Bounds from concavity in the t–J model on the comb at n = 1/3

Spin-½ electrons move on an infinite one-dimensional lattice with sites A and B in each cell, and the operators c are projected so that no site is doubly occupied. Each cell's bonds, with the far end's cell offset in brackets, are of two types:
  α (backbone): A–A(1), with t = 1, J = 0.4
  β (teeth): A–B, with t = 1.5, J = 0.9
Coordination numbers are 3 for A, and 1 for B.

  H = Σ_bonds [−t T_ij + J(S_i·S_j − (1/4) n_i n_j)],

with T_ij = Σ_σ (c†_iσ c_jσ + h.c.), n_i = n_i↑ + n_i↓ and S_i the spin at i. There are n = 1/3 electrons per site, or 2/3 per cell, and e is the ground-state energy per site. Let x = 1.5 be the hopping on the β bonds. What do energy bounds at other values of x prove about w = ⟨∂H/∂x⟩ per site, in any ground state at x = 1.5?

Bounds on e and w are rounded outwards (lower ones down, upper ones up). Gaps come from the printed numbers.

Here w = −0.5⟨T_ij on β bonds⟩, averaged over equivalent terms. The ground state at x = 1.5 is a trial state at any other x, so e(x) ≤ e(1.5) + (x − 1.5)w. A lower bound at a larger x therefore limits w from below, and one at a smaller x from above.

Lower bounds come from Anderson's argument. In a symmetry-averaged state equivalent terms have equal means, so one cell of H − μ Σ n_i has the same mean as any cluster operator h with the same total coefficient for each type of term. That mean is at least the lowest level of h over all particle numbers. The coefficients are optimized on the sites A0 B0 A1 B1 A2, and then on A0 B0 A1 B1 A2 B2 A3 B3 A4 B4, there with T_ij and S_i·S_j allowed on further pairs, in 8 s a point. Sites are named by position, so B1 is site B of cell 1. Upper bounds are from matrix-product states of bond dimension up to 56. The gap between the two is given relative to the energy that the upper bound gains over uncorrelated sites, filled at random.

At x = 1.5, with sites numbered from 1 as listed, the coefficients on five sites, at μ = −1.55, round to
  h = −0.73 T_13 − 0.27 T_35 − 1.13 T_12 − 0.37 T_34 + 0.35 S_1·S_3 + 0.05 S_3·S_5 + 1.02 S_1·S_2 − 0.12 S_3·S_4 − 0.26 n_1 n_3 + 0.16 n_3 n_5 − 0.88 n_1 n_2 + 0.655 n_3 n_4 + 1.08 n_1 + 0.42 n_3 + 0.05 n_5 + 1.43 n_2 + 0.12 n_4.
With 0, 1, 2, … electrons the lowest levels are about 0.00, −0.506, −0.503, −0.25, 0.45, 1.93. The proved minimum gives e ≥ [−0.5056 − 1.55 × 2/3]/2 ≥ −0.7695. A separate certificate, not shown, has less rounded coefficients, and its own minimum over all particle numbers gives −0.7686.

At x = 3, the coefficients on five sites, at μ = −2.81, round to
  h = −0.83 T_13 − 0.17 T_35 − 2.08 T_12 − 0.92 T_34 + 0.39 S_1·S_3 + 0.01 S_3·S_5 + 1.21 S_1·S_2 − 0.31 S_3·S_4 − 0.3 n_1 n_3 + 0.2 n_3 n_5 − 1.13 n_1 n_2 + 0.905 n_3 n_4 + 1.94 n_1 + 0.86 n_3 + 0.01 n_5 + 2.2 n_2 + 0.61 n_4.
The levels are about 0.00, −0.592, −0.590, −0.38, 1.56, 4.28. The proved minimum gives e ≥ [−0.5925 − 2.81 × 2/3]/2 ≥ −1.2330. A separate certificate with less rounded coefficients gives −1.2322.

The table's other lower bounds, including all those on 10 sites, come from separate certificates that are not shown. Unless stated otherwise, what follows uses the better lower bound in each row.
x | lower bound, 5 sites | lower bound, 10 sites | upper bound | uncorrelated sites | gap
0 | −0.4195 | −0.3963 | – | – | –
0.375 | −0.4781 | −0.4369 | – | – | –
0.75 | −0.5638 | −0.5187 | −0.5065 | −0.0181 | 2.5%
1.125 | −0.6621 | −0.6173 | – | – | –
1.5 | −0.7686 | −0.7254 | −0.7141 | −0.0181 | 1.6%
2.25 | −0.9956 | −0.9556 | – | – | –
3 | −1.2322 | −1.1946 | −1.1846 | −0.0181 | 0.86%
4.5 | −1.7174 | −1.6829 | – | – | –
6 | −2.2095 | −2.1769 | – | – | –

The chords from x = 1.5 are:
  to 0: w ≤ (−0.7141 + 0.3963)/1.5 ≤ −0.211
  to 0.375: w ≤ (−0.7141 + 0.4369)/1.125 ≤ −0.246
  to 0.75: w ≤ (−0.7141 + 0.5187)/0.75 ≤ −0.260
  to 1.125: w ≤ (−0.7141 + 0.6173)/0.375 ≤ −0.258
  to 2.25: w ≥ (−0.9556 + 0.7141)/0.75 ≥ −0.322
  to 3: w ≥ (−1.1946 + 0.7141)/1.5 ≥ −0.321
  to 4.5: w ≥ (−1.6829 + 0.7141)/3 ≥ −0.323
  to 6: w ≥ (−2.1769 + 0.7141)/4.5 ≥ −0.326
So −0.321 ≤ w ≤ −0.260, from x = 3 and 0.75. The trial state has −0.298 (uncertified). With five sites the range is −0.333 to −0.209. The short chord to 2.25 is not the best, and over so small a step the gap 0.0113 amounts to 0.015 in w.

At x = 0.75 the best chords go to 1.5 and 0.375: w ≥ (−0.7254 + 0.5065)/0.75 ≥ −0.292 and w ≤ (−0.5065 + 0.4369)/0.375 ≤ −0.185, against −0.246 in the trial state.
At x = 3 the best chords go to 6 and 1.5: w ≥ (−2.1769 + 1.1846)/3 ≥ −0.331 and w ≤ (−1.1846 + 0.7254)/1.5 ≤ −0.306, against −0.323 in the trial state.
Thus w falls by at least 0.014 from x = 0.75 to 3. Concavity also fills in the table: e(1.875) is at least the average of −0.7254 and −0.9556, so at least −0.8405, and at most −0.7141 + 0.375 × (−0.260) ≤ −0.8116.